Casimir inequalities for the spin-1 Heisenberg chain of linked tetrahedra

Each cell n ∈ ℤ has spins aₙ, bₙ, cₙ and dₙ of length 1 (ħ = 1), and

H = Σₙ [aₙ·bₙ + aₙ·cₙ + aₙ·dₙ + bₙ·cₙ + bₙ·dₙ + cₙ·dₙ + 2 dₙ·aₙ₊₁].

Bound the ground-state energy per cell, e, in exact rationals by adding angular momenta.

Bounds and percentage ranges are rounded outwards (lower ends down, upper ends up). The gap and percentages come from the printed bounds.

Averaged over n, let x = ⟨aₙ·bₙ + aₙ·cₙ + bₙ·dₙ + cₙ·dₙ⟩/4, y = ⟨aₙ·dₙ⟩, z = ⟨bₙ·cₙ⟩ and u = ⟨dₙ·aₙ₊₁⟩, so that e = 4x + y + z + 2u. A block here is two groups of spins, with one coupling inside each and one between them. The pairs in a group of total length A add up to [A(A + 1) − Σs(s + 1)]/2, and groups of lengths A ≥ B have a scalar product in [−B(A + 1), AB]. A block's lowest level, averaged over its images under the lattice's symmetries, is a linear inequality on the means, and a linear program combines these.

Single bonds give x ≥ −2, y ≥ −2, z ≥ −2 and u ≥ −2, so e ≥ −8 − 2 − 2 − 4 = −16.

Blocks of three spins:
- (a₁ + b₁ + d₁)² ≥ 0 puts its three pairs' sum at or above (0 − 3×2)/2, so 2x + y ≥ −3 (the last optimum had −6).
- (a₁ + b₁ + c₁)² ≥ 0 puts its three pairs' sum at or above (0 − 3×2)/2, so 2x + z ≥ −3 (was −6).
Then e = (2x + y) + (2x + z) + 2u ≥ −3 − 3 − 4 = −10. An optimal point is x = −1, y = −1, z = −1, u = −2.

Blocks of four spins:
- (a₁ + b₁ + c₁ + d₁)² ≥ 0 puts its six pairs' sum at or above (0 − 4×2)/2, so 4x + y + z ≥ −4 (was −6).
Then e = (4x + y + z) + 2u ≥ −4 − 4 = −8. An optimal point is x = −1, y = 0, z = 0, u = −2. Such blocks of five or six gain nothing in x, y, z and u alone.

Bring in the uncoupled p = ⟨bₙ·aₙ₊₁ + cₙ·aₙ₊₁ + dₙ·bₙ₊₁ + dₙ·cₙ₊₁⟩/4 and q = ⟨aₙ·aₙ₊₁ + dₙ·dₙ₊₁⟩/2, which must cancel in the end:
- With a₁ + b₁ + c₁ + a₂ of length 0, 1, 2, 3 or 4, 3 d₁·(a₁ + b₁ + c₁ + a₂) + a₁·b₁ + a₁·c₁ + a₁·a₂ + b₁·c₁ + b₁·a₂ + c₁·a₂ is at least −4, −9, −10, −10 or −9, so 8x + 3y + z + 3u + 2p + q ≥ −10.
- With b₁ + c₁ + a₂ of length 0, 1, 2 or 3, 2 d₁·(b₁ + c₁ + a₂) + b₁·c₁ + b₁·a₂ + c₁·a₂ is at least 0 − 3 = −3, −4 − 2 = −6, −6 + 0 = −6 or −8 + 3 = −5, so 4x + z + 2u + 2p ≥ −6.
- With a₁ + b₁ + c₁ of length 0, 1, 2 or 3, −a₂·(a₁ + b₁ + c₁) + a₁·b₁ + a₁·c₁ + b₁·c₁ is at least 0 − 3 = −3, −1 − 2 = −3, −2 + 0 = −2 or −3 + 3 = 0, so 2x + z − 2p − q ≥ −3.
- With d₁ + a₂ of length 0, 1 or 2, c₁·(d₁ + a₂) + 2 d₁·a₂ is at least 0 − 4 = −4, −2 − 2 = −4 or −3 + 2 = −1, so x + 2u + p ≥ −4.
- With d₁ + a₂ of length 0, 1 or 2, a₁·(d₁ + a₂) + 2 d₁·a₂ is at least 0 − 4 = −4, −2 − 2 = −4 or −3 + 2 = −1, so y + 2u + q ≥ −4.
Then e = (4/17)(8x + 3y + z + 3u + 2p + q) + (4/17)(4x + z + 2u + 2p) + (9/17)(2x + z − 2p − q) + (2/17)(x + 2u + p) + (5/17)(y + 2u + q) ≥ −40/17 − 24/17 − 27/17 − 8/17 − 20/17 = −7. An optimal point is x = 0, y = −1, z = −2, u = −2, p = 0, q = 1.

All two-group blocks of up to six among seven consecutive spins (ordered a₁, b₁, c₁, d₁, a₂, …), with 11 unknowns, stay at −7. The uncoupled p and q were picked with hindsight, by trying subsets of the means in this program's certificate.

From above, take products of blocks in which two groups at full length are coupled to their least total spin. The projection theorem gives the moments, and a bond between blocks has their product. Periods of 1 and 2 cells were searched.
- Single spins, repeated every cell: point a₁, c₁ up and b₁, d₁ down. Then x = (−2×1 + 2×1)/4 = 0, y = −1, z = −1 and u = −1, so e ≤ −4.
- Pairs, repeated every cell: couple b₁ with c₁ to a singlet, so that ⟨b₁·c₁⟩ = −2; likewise d₁ with a₂. Then x = 0, y = 0, z = −2 and u = −2, so e ≤ −6.
- Up to four spins: nothing lower was found.

Numerically, locally translation-invariant density matrices on 7 spins certify e ≥ −6.646 (0.3 s for the best cluster tried), and a matrix-product state of bond dimension 32 certifies e ≤ −6.372 (3 s). The gap between the rational bounds −7 and −6 is 1.00, about 16% of |e| ≈ 6.372. By the numerical bounds, the rational lower bound's own error is 35 to 63% of that gap.

The matrix-product state has x = 0.000, y = −0.781, z = −2.000, u = −1.796, p = 0.000 and q = 0.617 (uncertified). Its excess over −7, which includes its own error, is the sum of each inequality's slack times its multiplier:

inequality | slack | multiplier | product
8x + 3y + z + 3u + 2p + q ≥ −10 | 0.886 | 4/17 | 0.208
4x + z + 2u + 2p ≥ −6 | 0.408 | 4/17 | 0.096
2x + z − 2p − q ≥ −3 | 0.383 | 9/17 | 0.203
x + 2u + p ≥ −4 | 0.408 | 2/17 | 0.048
y + 2u + q ≥ −4 | 0.244 | 5/17 | 0.072

These products, from the rounded means, add up to 0.627.